Handy–Bessis bounds for the well 0.25x⁶ − 0.25x⁴ + x³

A particle on the whole line has H = ½p² + V, with V = 0.25x⁶ − 0.25x⁴ + x³ and ħ = m = 1. Bound the lowest level, E₀.

Bounds, including derived ones, are rounded outwards (lower ones down, upper ones up). Widths come from the printed numbers.

The lowest state has no node, so μₜ = ∫xᵗψ dx are the moments of a positive measure. For a test function h, (H − E)h = R with
  R = −0.5h″ + (0.25x⁶ − 0.25x⁴ + x³ − E)h.
At E = E₀, ∫Rψ dx = 0. Taking h = xᵗ gives
  0.25μₜ₊₆ − 0.25μₜ₊₄ + μₜ₊₃ − Eμₜ − 0.5t(t − 1)μₜ₋₂ = 0
With μ₀ = 1, in terms of E, μ₁, μ₂, μ₃, μ₄ and μ₅,
  μ₆ = 4E − 4μ₃ + μ₄
  μ₇ = 4Eμ₁ − 4μ₄ + μ₅
  μ₈ = 4 + 4E + 4Eμ₂ − 4μ₃ + μ₄ − 4μ₅
  μ₉ = −16E + 12μ₁ + 4Eμ₁ + 16μ₃ + 4Eμ₃ − 8μ₄ + μ₅

Their Hankel matrix must be positive. For instance,
  μ₄μ₆ − μ₅² = 4Eμ₄ − 4μ₃μ₄ + μ₄² − μ₅² ≥ 0
Where that fails, some h has R > 0, which the integral above forbids at E₀. At E = −0.8,
  h = x⁶ + x⁵ − 7x⁴ − 3x³ + 14x² + 5x + 20
  h″ = 30x⁴ + 20x³ − 84x² − 18x + 28
  R = 0.25x¹² + 0.25x¹¹ − 2x¹⁰ + 6.25x⁸ − 5x⁷ − 0.7x⁶ + 13.55x⁵ − 20.6x⁴ + 7.6x³ + 53.2x² + 13x + 2
R is positive, with minimum 1.1 at x ≈ −1.39. As h > 0 too, the local energy E + R/h exceeds E, and E₀ > −0.8 (Barta).
At E = 0.3,
  h = x⁸ + 2x⁷ − 10x⁶ − 10x⁵ + 40x⁴ − 15x³ − 40x² + 120x − 70
  h″ = 56x⁶ + 84x⁵ − 300x⁴ − 200x³ + 480x² − 90x − 80
  R = 0.25x¹⁴ + 0.5x¹³ − 2.75x¹² − 2x¹¹ + 14.5x¹⁰ − 11.25x⁹ − 30.3x⁸ + 73.15x⁷ − 47.5x⁶ − 109x⁵ + 275.5x⁴ + 34.5x³ − 228x² + 9x + 61
R is positive, with minimum 3.0 at x ≈ −0.684. Here h changes sign at x ≈ −2.19 and 0.749. Kept only where h < 0, so that hR < 0, the test function is a trial state of energy below E, so E₀ < 0.3.
The table has the best bounds found as more moments are used, each with an exactly checked h. Diagonalization guides the search for E. The interval's width is relative to the first excitation energy, E₁ − E₀ ≈ 1.34.

moments up to | matrix size | E₀ | width | seconds
x⁶ | 4 | ≥ −1.84 | — | 0.02
x⁸ | 5 | ≥ −1.84 | — | 0.02
x¹⁰ | 6 | ≥ −1.32 | — | 0.03
x¹² | 7 | [−0.66, 0.47] | 0.84 | 0.04
x¹⁴ | 8 | [−0.62, 0.16] | 0.58 | 0.04
x¹⁶ | 9 | [−0.48, −0.10] | 0.28 | 0.05
x²⁰ | 11 | [−0.289, −0.203] | 0.064 | 0.08
x²⁴ | 13 | [−0.253, −0.235] | 0.013 | 0.1
x²⁸ | 15 | [−0.2497, −0.2465] | 0.0024 | 0.2
x³² | 17 | [−0.24762, −0.24706] | 4.2×10⁻⁴ | 0.3
x⁴⁰ | 21 | [−0.247409, −0.2473933] | 1.2×10⁻⁵ | 0.5

Any positive factor may multiply both the measure and the test function, which changes the recursion. With moments up to x²⁰, and factors scaled to the diagonalized state's size:

factor | E₀ | width
exp(−0.1x²) | [−0.274, −0.199] | 0.056
exp(−0.2x²) | [−0.266, −0.200] | 0.049
exp(−0.5x²) | [−0.272, −0.224] | 0.036
exp(−0.02x⁴) | [−0.263, −0.217] | 0.034
exp(−0.06x⁴) | [−0.2502, −0.239] | 0.0084
exp(−0.14x⁴) | [−0.24769, −0.24723] | 3.4×10⁻⁴

With the factor exp(−0.14x⁴),
  R = −0.5h″ + 0.56x³h′ + (0.0932x⁶ − 0.25x⁴ + x³ + 0.84x² − E)h
  0.0932μₜ₊₆ − 0.25μₜ₊₄ + μₜ₊₃ + 0.28(2t + 3)μₜ₊₂ − Eμₜ − 0.5t(t − 1)μₜ₋₂ = 0
At E = −0.26,
  h = x⁸ + 3x⁷ − 8x⁶ − 10x⁵ + 32x⁴ − 17x³ + 57x² − 213x + 224
  h′ = 8x⁷ + 21x⁶ − 48x⁵ − 50x⁴ + 128x³ − 51x² + 114x − 213
  h″ = 56x⁶ + 126x⁵ − 240x⁴ − 200x³ + 384x² − 102x + 114
  R = 0.0932x¹⁴ + 0.2796x¹³ − 0.9956x¹² − 0.682x¹¹ + 13.3024x¹⁰ + 7.1956x⁹ − 46.0276x⁸ − 19.2216x⁷ + 58.1068x⁶ + 1.81x⁵ − 28.96x⁴ + 21.38x³ + 10.98x² − 4.38x + 1.24
R is positive, with minimum 0.28 at x ≈ −0.844. Also h > 0, so E₀ > −0.26.
At E = −0.23,
  h = x⁶ + 0.6x⁵ − 4x⁴ + 1.6x³ − 5.4x² + 25x − 22.5
  h′ = 6x⁵ + 3x⁴ − 16x³ + 4.8x² − 10.8x + 25
  h″ = 30x⁴ + 12x³ − 48x² + 9.6x − 10.8
  R = 0.0932x¹² + 0.05592x¹¹ − 0.6228x¹⁰ + 0.99912x⁹ + 5.29672x⁸ + 0.114x⁷ − 11.237x⁶ − 7.48x⁵ + 4.121x⁴ + 6.868x³ + 3.858x² + 0.95x + 0.225
R is positive, with minimum 0.14 at x ≈ −0.231. Here h changes sign at x ≈ −2.88 and 1.30, so E₀ < −0.23.

moments up to | E₀ with this factor | width | seconds
x⁶ | ≥ −2.73 | — | 0.02
x⁸ | [−0.57, 0.90] | 1.1 | 0.03
x¹⁰ | [−0.36, 0.12] | 0.36 | 0.03
x¹² | [−0.33, −0.236] | 0.070 | 0.04
x¹⁴ | [−0.257, −0.241] | 0.012 | 0.05
x¹⁶ | [−0.2504, −0.2447] | 0.0043 | 0.06
x²⁰ | [−0.24769, −0.24723] | 3.4×10⁻⁴ | 0.09
x²⁴ | [−0.247418, −0.247374] | 3.3×10⁻⁵ | 0.1
x²⁸ | [−0.2473989, −0.2473951] | 2.8×10⁻⁶ | 0.2
x³² | [−0.24739739, −0.24739704] | 2.6×10⁻⁷ | 0.3

E₀ is concave in the coefficient of x³ in V, with slope ⟨x³⟩. The same method gives E₀ ≥ −0.2011761 at 0.97 and E₀ ≥ −0.295951 at 1.03. The chords to E₀ ≤ −0.24739704 at 1 put ⟨x³⟩ in [−1.619, −1.540], and diagonalization gives −1.579.

Let E* be the lowest level for V = 0.25x⁶ − 0.25x⁴ + 0.5x³. With test functions exp(−0.14x⁴) h,
  R = −0.5h″ + 0.56x³h′ + (0.0932x⁶ − 0.25x⁴ + 0.5x³ + 0.84x² − E)h
  0.0932μₜ₊₆ − 0.25μₜ₊₄ + 0.5μₜ₊₃ + 0.28(2t + 3)μₜ₊₂ − Eμₜ − 0.5t(t − 1)μₜ₋₂ = 0
  μ₆ = (2500E − 2100μ₂ − 1250μ₃ + 625μ₄)/233
  μ₇ = (2500Eμ₁ − 3500μ₃ − 1250μ₄ + 625μ₅)/233
  μ₈ = (582500 + 1562500E − 1312500μ₂ + 582500Eμ₂ − 781250μ₃ − 751075μ₄ − 291250μ₅)/54289
At E = −0.1,
  h = 1
  h′ = 0
  h″ = 0
  R = 0.0932x⁶ − 0.25x⁴ + 0.5x³ + 0.84x² + 0.1
R is positive, with minimum 0.098 at x ≈ −1.50. Also h > 0, so E* > −0.1.
At E = 0.3,
  h = x⁶ − 5x⁴ − 1.7x³ + 12.4x² + 21x − 49
  h′ = 6x⁵ − 20x³ − 5.1x² + 24.8x + 21
  h″ = 30x⁴ − 60x² − 10.2x + 24.8
  R = 0.0932x¹² − 0.716x¹⁰ + 0.34156x⁹ + 6.60568x⁸ − 0.1178x⁷ − 24.2168x⁶ − 3.334x⁵ + 33.554x⁴ + 5.41x³ − 14.88x² − 1.2x + 2.3
R is positive, with minimum 0.055 at x ≈ −0.638. Here h changes sign at x ≈ −2.31 and 1.79, so E* < 0.3.
Moments up to x³² put E* in [0.2580117, 0.25801286], and E* − E₀ in [0.50540874, 0.50541025].